What an optimal T2′ certificate looks like

Example 1: difluorosilylene with its F1–Si and Si–F3 bonds stretched to 1.85 Å, in 6-31G*

Difluorosilylene (F₂Si, SMILES F[Si]F, with its heavy atoms numbered from the left), with its F1–Si and Si–F3 bonds stretched from 1.62 to 1.85 Å. Its nuclei are fixed at these points, in Å:
F1 0 −1.337 0.559
Si 0 0 −0.719
F3 0 1.337 0.559
We keep 18 electrons in 39 localized RHF/6-31G* orbitals, and freeze 14 core electrons. Filled in Hartree–Fock: 1 = sp(F1), 2 = p(F1), 3 = px(F1), 4 = σ(F1–Si), 5 = s(Si), 6 = σ(Si–F3), 7 = sp(F3), 8 = p(F3), 9 = px(F3). Empty: 10 = px(Si), 11 = py(Si), 12 = sp(Si). Outer (empty, and beyond the valence shells): 13–21 = s, px, py, pz, dxy, dyz, dz², dxz, dx²−y² on F1; 22–30 = s, px, py, pz, dxy, dyz, dz², dxz, dx²−y² on Si; 31–39 = s, px, py, pz, dxy, dyz, dz², dxz, dx²−y² on F3.

H is the Hamiltonian in these orbitals, defined by its integrals rounded to doubles, and E₀ is its lowest singlet energy, in this finite basis and not the continuum. Energies are in millihartree, measured from the Hartree–Fock energy, rounded to −487.81999 hartree. Hartree–Fock means the solution that our iterations reach, which need not be the lowest. Bounds are proved, rounding errors included, and other numbers are only computed. The bounds are rounded outwards, and the windows between them come from the printed numbers. A solve can stop short of its optimum, usually by under 0.1 millihartree, so two solves of the same program can differ slightly.

A lower bound L comes from a semidefinite program that writes H − L as a sum of squares, plus terms that vanish at this electron number and spin. The P, Q and G conditions supply the squares O†O in which O is a sum of terms a_p a_q (P), of terms a†_p a†_q (Q), or of terms a†_p a_q and a constant (G). The T2′ condition supplies (C + u)†(C + u) + (C + v)(C + v)†, whose three-body parts cancel. Here C is a sum of cubic terms a†_p a_q a_r, and u and v are sums of single annihilators. We use the doublet part of T2′, in which C has spin ½ and is a sum of terms E_pq a_r, where E_pq = a†_p↑ a_q↑ + a†_p↓ a_q↓. The dual program minimizes the energy over one- and two-electron density matrices that give the vanishing terms a zero mean and no allowed square a negative one. No real state need have these relaxed density matrices. A square's mean is a quadratic form in its coefficients, so each condition says that this form's matrix has no negative eigenvalue. To write it, we normal-order the terms with respect to Hartree–Fock, and count distinct products of spin-orbital operators as orthonormal.

An upper bound comes from a trial state, for which we try two or more choices of orbitals and starting point, suggested by a rough solve with T2′, and keep the most promising. Apart from the bound, we compute the state's second-order perturbation correction, from a random sample of its terms if there are too many to sum. After the rough solve, each solve starts near the trial state's density matrices or from an earlier solution, so a relaxed value that hardly affects the lower bound can stay too close to the trial state's.

A selected-CI trial state of about 2 million determinants in localized orbitals gives E₀ ≤ −442.3, and second-order perturbation theory would lower its energy by 8.8. P, Q and G give E₀ ≥ −554.2, so the window between the bounds is 111.9 wide. Adding T2′ gives E₀ ≥ −455.9, a window of 13.6.

Where the energy is. The pair energy of two occupied orbitals is the mean of the terms of H that move an electron from each into the empty orbitals.
pair (a selection) | in the trial state | relaxed, with P, Q and G | relaxed, with T2′ too
1,1: sp(F1), sp(F1) | −11.6 | −19.8 | −12.1
1,2: sp(F1), p(F1) | −18.0 | −22.8 | −18.9
2,2: p(F1), p(F1) | −15.9 | −20.6 | −16.5
3,3: px(F1), px(F1) | −16.7 | −21.5 | −17.2
4,5: σ(F1–Si), s(Si) | −3.3 | −6.2 | −3.8
5,5: s(Si), s(Si) | −30.9 | −36.9 | −32.0
6,6: σ(Si–F3), σ(Si–F3) | −19.0 | −28.0 | −19.7
6,7: σ(Si–F3), sp(F3) | −9.9 | −9.7 | −10.5
6,8: σ(Si–F3), p(F3) | −24.2 | −28.5 | −25.4
6,9: σ(Si–F3), px(F3) | −26.2 | −30.7 | −27.4
7,9: sp(F3), px(F3) | −18.5 | −23.3 | −19.4
8,9: p(F3), px(F3) | −28.1 | −30.9 | −29.2

Where the slack is. The certificate isn't unique, since a conserved quantity such as N̂ times an annihilator can be moved between C and u and v. We move all of those out of C, which makes its coefficients traceless. A block's weight is the sum of its squared coefficients, its rank counts its orthogonal squares that weigh over 1 millihartree, and its slack is the mean of its squares in the trial state. The slacks add up to the window, apart from rounding. A spin multiplet of squares counts once in the rank, and in full in the weight. With T2′, the ranks can depend on how many squares our solver starts with, and need not be what the optimum requires. With P, Q and G alone:
block | rank | weight | slack
singlet P | 438 | 33000 | 17.01
triplet P | 337 | 87000 | 16.47
singlet Q | 27 | 3900 | 7.99
triplet Q | 9 | 380 | 0.42
singlet G | 256 | 68000 | 51.43
triplet G | 166 | 31000 | 18.45
With T2′:
block | rank | weight | slack
singlet P | 151 | 9900 | 0.23
triplet P | 99 | 7600 | 0.04
singlet Q | 7 | 570 | 0.10
triplet Q | 0 | under 1 | 0.00
singlet G | 34 | 5200 | 1.72
triplet G | 26 | 840 | 0.01
T2′ | 47 | 93000 | 11.44

Dressed annihilators. The Hartree–Fock state is annihilated by a_s if s is empty and by a†_s if s is filled. So call a_s the leading term of s, in u if s is empty and in v if it is filled. Let Z be the Gram matrix of the T2′ squares' coefficients, shared equally between the two spins, and let W be its block on the leading terms. Column s of Z W⁻¹ defines a square τ_s with the coefficient 1 on the leading term of s and 0 on the other leading terms. Here W is nearly singular, so in forming the τ_s we don't count the leading term of 10. With no repulsion, W could be f − μ on the empty orbitals and μ − f on the filled ones, for the Fock matrix f and a Fermi level μ. The table compares them, for the valence orbitals and one outer orbital of each type. It then gives, in thousandths, the trial state's mean of the leading term's square alone (n_s or 1 − n_s, for one spin), its mean of τ_s, and the mean of τ_s at the relaxed density matrices of P, Q and G, where a negative value is a violation. We start the solver with each W_ss near |f_ss − μ|. We stop it once the bound has settled, so a W_ss that hardly affects the bound can still be well off its optimal value.
orbital (a selection) | f_ss | W_ss | leading term alone | τ_s | τ_s, relaxed
1 sp(F1) | −1162 | 697 | 8.6 | 0.55 | −5.0
2 p(F1) | −595 | 172 | 13.6 | 0.85 | −2.0
3 px(F1) | −593 | 184 | 16.8 | 1.22 | −5.8
4 σ(F1–Si) | −971 | 541 | 16.5 | 0.85 | −7.9
5 s(Si) | −529 | 232 | 38.9 | 1.03 | −13.2
6 σ(Si–F3) | −971 | 541 | 16.5 | 0.86 | −7.9
7 sp(F3) | −1162 | 697 | 8.6 | 0.55 | −5.0
8 p(F3) | −595 | 172 | 13.6 | 0.85 | −2.0
9 px(F3) | −593 | 184 | 16.8 | 1.22 | −5.8
10 px(Si) | 16 | 3 | 29.7 | – | –
11 py(Si) | 162 | 119 | 20.3 | 1.02 | −8.9
12 sp(Si) | 232 | 166 | 18.5 | 0.93 | −11.0
13 outer s(F1) | 2080 | 1849 | 3.5 | 0.10 | −1.0
14 outer px(F1) | 1577 | 1355 | 6.8 | 0.15 | −1.2
17 outer dxy(F1) | 2183 | 1975 | 2.0 | 0.07 | −0.8
22 outer s(Si) | 328 | 314 | 2.0 | 0.21 | −0.3
23 outer px(Si) | 350 | 335 | 1.2 | 0.10 | −0.1
26 outer dxy(Si) | 813 | 681 | 1.3 | 0.14 | −1.2

Off the diagonal:
orbitals (a selection) | f_st | W_st
6,7 (occupied) | −423 | 369
5,6 (occupied) | −108 | 89
4,8 (occupied) | 26 | −23
4,6 (occupied) | −25 | 22
18,27 (empty) | −249 | −231
27,31 (empty) | −244 | −223
13,15 (empty) | 181 | 164
28,37 (empty) | 163 | 146

Double excitations. If the state has the amplitude t on the excitation i↑ j↓ → a↑ b↓, then to first order τ_a needs the term −t E_bj a_i and τ_i the term t E_jb a_a, in order to vanish on it. First-order perturbation theory with the diagonal of f gives t = −(ai|bj)/Δ, where Δ = f_aa + f_bb − f_ii − f_jj. The trial state's counterpart is ⟨a†_a↑ a†_b↓ a_j↓ a_i↑⟩.
i,j → a,b (a selection) | (ai|bj) | Δ | first-order t | trial state | coefficient in τ_a | in τ_i
2,2 → 15,15: p(F1), p(F1) → outer py(F1), outer py(F1) | 94 | 4614 | −0.020 | −0.022 | 0.024 | −0.015
2,2 → 15,16: p(F1), p(F1) → outer py(F1), outer pz(F1) | 78 | 4599 | −0.017 | −0.019 | 0.020 | −0.013
2,2 → 16,16: p(F1), p(F1) → outer pz(F1), outer pz(F1) | 100 | 4584 | −0.022 | −0.024 | 0.025 | −0.015
3,2 → 14,15: px(F1), p(F1) → outer px(F1), outer py(F1) | 94 | 4477 | −0.021 | −0.020 | 0.023 | −0.015
3,3 → 10,10: px(F1), px(F1) → px(Si), px(Si) | 27 | 1218 | −0.022 | −0.023 | – | −0.028
3,4 → 10,12: px(F1), σ(F1–Si) → px(Si), sp(Si) | 33 | 1812 | −0.018 | −0.020 | – | −0.027
4,3 → 12,14: σ(F1–Si), px(F1) → sp(Si), outer px(F1) | 69 | 3373 | −0.020 | −0.018 | 0.017 | −0.020
5,5 → 10,10: s(Si), s(Si) → px(Si), px(Si) | 77 | 1090 | −0.071 | −0.115 | – | −0.119
5,5 → 10,29: s(Si), s(Si) → px(Si), outer dxz(Si) | −34 | 1890 | 0.018 | 0.034 | – | 0.019
5,5 → 11,11: s(Si), s(Si) → py(Si), py(Si) | 67 | 1382 | −0.048 | −0.076 | 0.071 | −0.088
5,5 → 12,12: s(Si), s(Si) → sp(Si), sp(Si) | 40 | 1522 | −0.026 | −0.037 | 0.045 | −0.044
6,6 → 11,11: σ(Si–F3), σ(Si–F3) → py(Si), py(Si) | 41 | 2266 | −0.018 | −0.021 | 0.019 | −0.026
6,6 → 11,12: σ(Si–F3), σ(Si–F3) → py(Si), sp(Si) | 49 | 2336 | −0.021 | −0.024 | 0.022 | −0.031
6,6 → 12,12: σ(Si–F3), σ(Si–F3) → sp(Si), sp(Si) | 69 | 2406 | −0.029 | −0.033 | 0.032 | −0.042
7,7 → 31,31: sp(F3), sp(F3) → outer s(F3), outer s(F3) | 99 | 6484 | −0.015 | −0.018 | 0.017 | −0.013
9,8 → 32,34: px(F3), p(F3) → outer px(F3), outer pz(F3) | −97 | 4462 | 0.022 | 0.021 | −0.023 | 0.016
9,9 → 10,32: px(F3), px(F3) → px(Si), outer px(F3) | 51 | 2779 | −0.018 | −0.020 | – | −0.019
9,9 → 32,32: px(F3), px(F3) → outer px(F3), outer px(F3) | 172 | 4340 | −0.040 | −0.041 | 0.044 | −0.026

Other terms. These are the largest coefficients of E_pq a_r in some of the τ_s. Before each we give the integral (sr|pq), to which its product with a†_s contributes.

τ_1, led by sp(F1):
p,q,r | (sr|pq) | coefficient
1,1,1: sp(F1), sp(F1), sp(F1) | 1004 | −0.13
1,1,4: sp(F1), sp(F1), σ(F1–Si) | −19 | 0.10
15,15,1: outer py(F1), outer py(F1), sp(F1) | 726 | −0.09
16,16,1: outer pz(F1), outer pz(F1), sp(F1) | 726 | −0.09
13,13,1: outer s(F1), outer s(F1), sp(F1) | 686 | −0.08
18,18,4: outer dyz(F1), outer dyz(F1), σ(F1–Si) | 13 | 0.08
15,15,4: outer py(F1), outer py(F1), σ(F1–Si) | 14 | 0.07
18,18,1: outer dyz(F1), outer dyz(F1), sp(F1) | 709 | −0.07

τ_11, led by py(Si):
p,q,r | (sr|pq) | coefficient
5,5,11: s(Si), s(Si), py(Si) | 364 | 0.12
29,10,11: outer dxz(Si), px(Si), py(Si) | −6 | −0.12
11,5,22: py(Si), s(Si), outer s(Si) | −3 | 0.10
30,30,11: outer dx²−y²(Si), outer dx²−y²(Si), py(Si) | 401 | 0.09
28,12,11: outer dz²(Si), sp(Si), py(Si) | −9 | −0.09
10,5,26: px(Si), s(Si), outer dxy(Si) | 56 | 0.08
34,34,5: outer pz(F3), outer pz(F3), s(Si) | 44 | 0.08
16,16,5: outer pz(F1), outer pz(F1), s(Si) | −44 | −0.08

τ_32, led by outer px(F3):
p,q,r | (sr|pq) | coefficient
9,9,9: px(F3), px(F3), px(F3) | −215 | −0.04
32,9,9: outer px(F3), px(F3), px(F3) | 172 | 0.04
7,7,9: sp(F3), sp(F3), px(F3) | −216 | −0.04
8,8,9: p(F3), p(F3), px(F3) | −198 | −0.03
6,6,9: σ(Si–F3), σ(Si–F3), px(F3) | −177 | −0.03
34,8,9: outer pz(F3), p(F3), px(F3) | −97 | −0.02
33,8,9: outer py(F3), p(F3), px(F3) | 94 | 0.02
31,7,9: outer s(F3), sp(F3), px(F3) | 110 | 0.02

How the squares rebuild H. The term a†_s↑ a†_p↓ a_q↓ a_r↑ has the coefficient (sr|pq) in H. The T2′ squares supply it through products of a cubic term with a single operator from u or v, which can carry any of the four indices, and through products of two cubic terms. Up to rounding, the parts in each row add up to the integral.
integral (a selection) | value | single s | single r | single p | single q | two cubic terms | P | Q and G
(1,2|1,2) | 130 | 39 | 6 | 39 | 6 | −2 | 0 | 42
(1,2|18,2) | 86 | 1 | 4 | 67 | 3 | 4 | 0 | 7
(1,3|1,3) | 127 | 35 | 3 | 35 | 3 | −1 | 0 | 51
(1,3|13,14) | 96 | 38 | 8 | 7 | 28 | 14 | 0 | 1
(3,14|3,14) | 172 | 5 | 60 | 5 | 60 | 4 | 4 | 34
(7,31|9,32) | 110 | 14 | 35 | 3 | 30 | 3 | 1 | 25
(31,32|31,32) | 95 | −4 | 24 | −4 | 24 | 20 | 32 | 2
(31,34|31,34) | 93 | −4 | 21 | −4 | 21 | 21 | 35 | 2

Example 2: sulfur difluoride with its S–F3 bond stretched to 2.20 Å, in 6-31G

The definitions and methods carry over from above, with every symbol now referring to this example.

Sulfur difluoride (F₂S, SMILES FSF, with its heavy atoms numbered from the left), with its S–F3 bond stretched from 1.63 to 2.20 Å. Its nuclei are fixed at these points, in Å:
F1 0.603 −1.264 0
S −0.645 −0.211 0
F3 0.545 1.639 0
We keep 20 electrons in 24 localized RHF/6-31G orbitals, and freeze 14 core electrons. Filled in Hartree–Fock: 1 = s(F1), 2 = pz(F1), 3 = p(F1), 4 = σ(F1–S), 5 = s(S), 6 = pz(S), 7 = σ(S–F3), 8 = s(F3), 9 = pz(F3), 10 = p(F3). Empty: 11 = σ*(F1–S), 12 = σ*(S–F3). Outer (empty, and beyond the valence shells): 13–16 = s, px, py, pz on F1; 17–20 = s, px, py, pz on S; 21–24 = s, px, py, pz on F3.

Energies are in millihartree, measured from the Hartree–Fock energy, rounded to −596.14321 hartree.

A selected-CI trial state of about 2 million determinants in localized orbitals gives E₀ ≤ −356.1, and second-order perturbation theory would lower its energy by 1.1. P, Q and G give E₀ ≥ −427.8, so the window between the bounds is 71.7 wide. Adding T2′ gives E₀ ≥ −360.3, a window of 4.2.

Where the energy is.
pair (a selection) | in the trial state | relaxed, with P, Q and G | relaxed, with T2′ too
2,3: pz(F1), p(F1) | −16.3 | −16.8 | −16.5
2,4: pz(F1), σ(F1–S) | −16.6 | −17.7 | −16.7
3,4: p(F1), σ(F1–S) | −22.1 | −25.1 | −22.4
4,4: σ(F1–S), σ(F1–S) | −21.5 | −24.7 | −21.6
7,7: σ(S–F3), σ(S–F3) | −49.9 | −48.7 | −48.8
7,9: σ(S–F3), pz(F3) | −16.7 | −18.1 | −16.8
7,10: σ(S–F3), p(F3) | −18.5 | −21.2 | −18.8

Where the slack is. With P, Q and G alone:
block | rank | weight | slack
singlet P | 87 | 5000 | 4.14
triplet P | 58 | 24000 | 10.28
singlet Q | 42 | 4300 | 7.56
triplet Q | 19 | 1800 | 2.74
singlet G | 143 | 33000 | 34.78
triplet G | 90 | 12000 | 12.09
With T2′:
block | rank | weight | slack
singlet P | 21 | 940 | 0.01
triplet P | 9 | 340 | 0.00
singlet Q | 19 | 2200 | 0.22
triplet Q | 1 | 13 | 0.00
singlet G | 25 | 3400 | 0.62
triplet G | 7 | 160 | 0.01
T2′ | 27 | 41000 | 3.29

Dressed annihilators. Here W is nearly singular, so in forming the τ_s we don't count the leading terms of 6 and 12.
orbital (a selection) | f_ss | W_ss | leading term alone | τ_s | τ_s, relaxed
1 s(F1) | −1378 | 804 | 6.8 | 0.19 | −4.6
2 pz(F1) | −716 | 155 | 7.9 | 0.21 | −1.8
3 p(F1) | −715 | 194 | 16.0 | 0.82 | −7.8
4 σ(F1–S) | −1044 | 540 | 21.7 | 0.41 | −7.8
5 s(S) | −916 | 430 | 13.9 | 0.30 | −9.8
6 pz(S) | −496 | 42 | 9.6 | – | –
7 σ(S–F3) | −597 | 176 | 94.2 | 2.00 | −29.5
8 s(F3) | −1435 | 754 | 7.2 | 0.17 | −3.6
9 pz(F3) | −600 | 32 | 8.2 | 1.04 | −0.4
10 p(F3) | −599 | 55 | 10.5 | 0.66 | 1.3
11 σ*(F1–S) | 108 | 139 | 29.3 | 0.77 | −9.0
12 σ*(S–F3) | −49 | 24 | 106.2 | – | –
13 outer s(F1) | 1895 | 1820 | 3.9 | 0.04 | −1.6
14 outer px(F1) | 1554 | 1466 | 5.2 | 0.06 | −1.1
17 outer s(S) | 429 | 486 | 3.6 | 0.09 | −0.7
18 outer px(S) | 494 | 550 | 2.3 | 0.07 | −1.4

Off the diagonal:
orbitals (a selection) | f_st | W_st
1,4 (occupied) | −404 | 353
7,8 (occupied) | −209 | 159
4,5 (occupied) | −184 | 155
5,7 (occupied) | −93 | 70
11,13 (empty) | −179 | −152
17,21 (empty) | −138 | −134
11,14 (empty) | 107 | 67
15,19 (empty) | −99 | −93

Double excitations.
i,j → a,b (a selection) | (ai|bj) | Δ | first-order t | trial state | coefficient in τ_a | in τ_i
1,2 → 13,16: s(F1), pz(F1) → outer s(F1), outer pz(F1) | 123 | 5450 | −0.023 | −0.024 | 0.021 | −0.018
2,2 → 16,16: pz(F1), pz(F1) → outer pz(F1), outer pz(F1) | 180 | 4354 | −0.041 | −0.045 | 0.043 | −0.039
3,2 → 15,16: p(F1), pz(F1) → outer py(F1), outer pz(F1) | 102 | 4436 | −0.023 | −0.023 | 0.023 | −0.011
3,3 → 15,15: p(F1), p(F1) → outer py(F1), outer py(F1) | 103 | 4518 | −0.023 | −0.025 | 0.026 | −0.010
3,7 → 12,12: p(F1), σ(S–F3) → σ*(S–F3), σ*(S–F3) | −9 | 1214 | 0.007 | 0.037 | – | 0.050
4,2 → 11,16: σ(F1–S), pz(F1) → σ*(F1–S), outer pz(F1) | −104 | 3329 | 0.031 | 0.028 | −0.024 | 0.033
4,3 → 11,12: σ(F1–S), p(F1) → σ*(F1–S), σ*(S–F3) | −51 | 1818 | 0.028 | 0.032 | −0.021 | 0.042
4,4 → 11,11: σ(F1–S), σ(F1–S) → σ*(F1–S), σ*(F1–S) | 155 | 2304 | −0.067 | −0.087 | 0.073 | −0.100
4,5 → 11,11: σ(F1–S), s(S) → σ*(F1–S), σ*(F1–S) | −18 | 2176 | 0.008 | 0.027 | −0.026 | 0.031
5,5 → 11,11: s(S), s(S) → σ*(F1–S), σ*(F1–S) | 70 | 2048 | −0.034 | −0.048 | 0.053 | −0.059
5,5 → 12,12: s(S), s(S) → σ*(S–F3), σ*(S–F3) | 67 | 1734 | −0.039 | −0.039 | – | −0.062
5,6 → 17,20: s(S), pz(S) → outer s(S), outer pz(S) | 41 | 2306 | −0.018 | −0.022 | 0.024 | −0.015
5,7 → 12,12: s(S), σ(S–F3) → σ*(S–F3), σ*(S–F3) | −11 | 1415 | 0.008 | 0.044 | – | 0.042
6,6 → 11,11: pz(S), pz(S) → σ*(F1–S), σ*(F1–S) | 24 | 1208 | −0.020 | −0.035 | 0.044 | –
6,6 → 12,12: pz(S), pz(S) → σ*(S–F3), σ*(S–F3) | 21 | 894 | −0.023 | −0.034 | – | –
6,6 → 20,20: pz(S), pz(S) → outer pz(S), outer pz(S) | 59 | 1922 | −0.031 | −0.040 | 0.040 | –
7,7 → 11,12: σ(S–F3), σ(S–F3) → σ*(F1–S), σ*(S–F3) | 15 | 1253 | −0.012 | −0.024 | −0.007 | −0.028
7,7 → 12,12: σ(S–F3), σ(S–F3) → σ*(S–F3), σ*(S–F3) | 177 | 1096 | −0.161 | −0.239 | – | −0.274
7,8 → 12,12: σ(S–F3), s(F3) → σ*(S–F3), σ*(S–F3) | −7 | 1934 | 0.004 | 0.036 | – | 0.058
7,9 → 12,24: σ(S–F3), pz(F3) → σ*(S–F3), outer pz(F3) | 100 | 2681 | −0.037 | −0.026 | – | −0.035
8,9 → 21,24: s(F3), pz(F3) → outer s(F3), outer pz(F3) | 133 | 5402 | −0.025 | −0.026 | 0.024 | −0.020
9,9 → 24,24: pz(F3), pz(F3) → outer pz(F3), outer pz(F3) | 182 | 4266 | −0.043 | −0.047 | 0.047 | −0.052
10,9 → 22,24: p(F3), pz(F3) → outer px(F3), outer pz(F3) | 120 | 4297 | −0.028 | −0.028 | 0.029 | −0.029
10,10 → 22,22: p(F3), p(F3) → outer px(F3), outer px(F3) | 135 | 4328 | −0.031 | −0.034 | 0.036 | −0.032

Other terms.

τ_2, led by pz(F1):
p,q,r | (sr|pq) | coefficient
2,2,2: pz(F1), pz(F1), pz(F1) | 918 | −0.19
16,16,2: outer pz(F1), outer pz(F1), pz(F1) | 750 | −0.17
1,1,2: s(F1), s(F1), pz(F1) | 866 | −0.09
1,2,1: s(F1), pz(F1), s(F1) | 159 | −0.09
20,20,6: outer pz(S), outer pz(S), pz(S) | 0 | −0.08
2,2,6: pz(F1), pz(F1), pz(S) | −8 | 0.07
16,13,1: outer pz(F1), outer s(F1), s(F1) | 108 | −0.06
13,13,2: outer s(F1), outer s(F1), pz(F1) | 680 | −0.06

τ_5, led by s(S):
p,q,r | (sr|pq) | coefficient
9,9,12: pz(F3), pz(F3), σ*(S–F3) | 48 | −0.13
8,8,12: s(F3), s(F3), σ*(S–F3) | 48 | −0.12
10,10,12: p(F3), p(F3), σ*(S–F3) | 48 | −0.12
24,24,12: outer pz(F3), outer pz(F3), σ*(S–F3) | 43 | −0.12
21,21,12: outer s(F3), outer s(F3), σ*(S–F3) | 45 | −0.11
22,22,12: outer px(F3), outer px(F3), σ*(S–F3) | 44 | −0.11
23,23,12: outer py(F3), outer py(F3), σ*(S–F3) | 46 | −0.11
20,17,6: outer pz(S), outer s(S), pz(S) | 62 | −0.10

How the squares rebuild H.
integral (a selection) | value | single s | single r | single p | single q | two cubic terms | P | Q and G
(1,2|13,16) | 108 | 31 | 9 | 11 | 46 | 11 | 0 | 0
(2,16|2,16) | 180 | 6 | 62 | 6 | 62 | −7 | 0 | 50
(8,9|8,9) | 173 | 20 | 3 | 20 | 3 | 7 | 0 | 121
(8,10|8,10) | 172 | 21 | 4 | 21 | 4 | 2 | 0 | 119
(8,10|21,22) | 102 | 30 | 4 | 5 | 54 | 8 | 0 | 0
(9,24|9,24) | 182 | 1 | 64 | 1 | 64 | −3 | 0 | 53
(21,22|21,22) | 102 | −3 | 45 | −3 | 45 | −1 | 19 | 0
(21,24|21,24) | 103 | −3 | 49 | −3 | 49 | 8 | 4 | 0